Effective mass along ∇y from the ground state's density, in a rectangular lattice with plane group p2gg

In the infinite continuum, H = −∇² + (∇²√ρ)/√ρ has ground state √ρ, where

ρ = 1 + 0.5 C₁ + 0.35 C₂
C₁ = sin 2x sin y
C₂ = cos 3x cos y

The coordinates are the phases of the reciprocal basis vectors, in which ∇² = ∂x² + 2∂y². For small k along ∇y the lowest band is φ|k|². Bound φ = m/m*, which is also a mean-field condensate's superfluid fraction at this density.

Bounds are rounded outwards (lower ones down, upper ones up). Percentages come from the printed numbers.

For periodic u, the state √ρ exp(iκ(y + u)) has energy κ²J, where J = ⟨ρ|∇(y + u)|²⟩ is a mean over the cell. The best u is exact to order κ², so φ = min J/2. Subdividing the cell proves 0.41 ≤ ρ ≤ 1.59, so φ ≥ 0.41. By Cauchy–Schwarz, any conserved current also gives a lower bound. A uniform one gives φ ≥ 1/⟨1/ρ⟩ ≥ 0.89, and straight streamlines (Leggett) the mean of each line's harmonic mean, φ ≥ 0.90. At fixed y, ρ averages to 1, so no u(y) improves on φ ≤ 1.

Any u has a residual r = ∇·ρ∇(y + u), and correcting it would lower J by exactly ⟨r (−∇·ρ∇)⁻¹ r⟩. Replacing ρ there by its extremes puts the minimum between J − R/0.41 and J − R/1.59, where R = ⟨r (−∇²)⁻¹ r⟩. These nine waves are needed, with −∇²f = tf:

wave | t | mean square
f₁ = sin 2x cos y | 6 | 1/4
f₂ = cos 3x sin y | 11 | 1/4
f₃ = sin x | 1 | 1/2
f₄ = sin 2y | 8 | 1/2
f₅ = sin x cos 2y | 9 | 1/4
f₆ = cos 4x sin 2y | 24 | 1/4
f₇ = sin 5x | 25 | 1/2
f₈ = sin 5x cos 2y | 33 | 1/4
f₉ = cos 6x sin 2y | 44 | 1/4

∇y·∇C₁ = 2 f₁ and ∇y·∇C₂ = −2 f₂. So u = 0 has r = f₁ − 0.7 f₂ and R = 1²×(1/4)/6 + 0.7²×(1/4)/11 ≈ 0.05280, giving 0.935 ≤ φ ≤ 0.984. Next vary u in f₁ and f₂.

−∇·(C₁∇f₁) = f₄ − 3 f₆
−∇·(C₂∇f₁) = (1/2) f₃ − (1/2) f₅ + (5/2) f₇ + (7/2) f₈
−∇·(C₁∇f₂) = −(3/4) f₃ + (7/4) f₅ + (15/4) f₇ − (19/4) f₈
−∇·(C₂∇f₂) = f₄ + (11/2) f₉

With coefficients c₁ and c₂, J = 2 − 0.5 c₁ + 0.35 c₂ + 1.5 c₁² + 2.75 c₂². Near its minimum, u = 0.17 f₁ − 0.06 f₂ has J ≈ 1.94725 and
r = −0.02 f₁ − 0.04 f₂ − 0.05225 f₃ − 0.064 f₄ + 0.08225 f₅ + 0.255 f₆ − 0.03625 f₇ − 0.35075 f₈ + 0.1155 f₉.
Then R ≈ 0.00357 (its largest parts being 38% from f₃, 26% from f₈ and 19% from f₆), so 0.9692 ≤ φ ≤ 0.9726. The best u has the symmetry of ∇y·∇ρ, and all such waves up to a cutoff give:

symmetrized waves in u | J/2 ≤ | φ ≥ | φ ≤ | width/(1 − φ) | time
7 with t ≤ 11 | 0.9727 | 0.9703 | 0.9721 | 6.3% | 8 ms
16 with t ≤ 27 | 0.9723 | 0.9707 | 0.9719 | 4.2% | 0.8 ms
36 with t ≤ 66 | 0.971611 | 0.971524 | 0.971589 | 0.23% | 0.8 ms
80 with t ≤ 144 | 0.97157006 | 0.97156935 | 0.97156988 | 0.0019% | 1 ms

So 1.02926204 ≤ m*/m ≤ 1.02926261. Second order in ρ − 1 gives 1 − 0.05280/2, which is provably too high, by about 7.1% of 1 − φ. Along ∇x, φ lies in [0.9292, 0.9293], so that direction is heavier.

Changing the modulation gives:

ρ | second order | certified φ
1 + 0.25 C₁ + 0.175 C₂ | 0.9934 | [0.9932, 0.9933]
1 + 0.35 C₂ | 0.9944 | [0.9943, 0.9944]
1 + 0.5 C₁ | 0.9792 | [0.9785, 0.9786]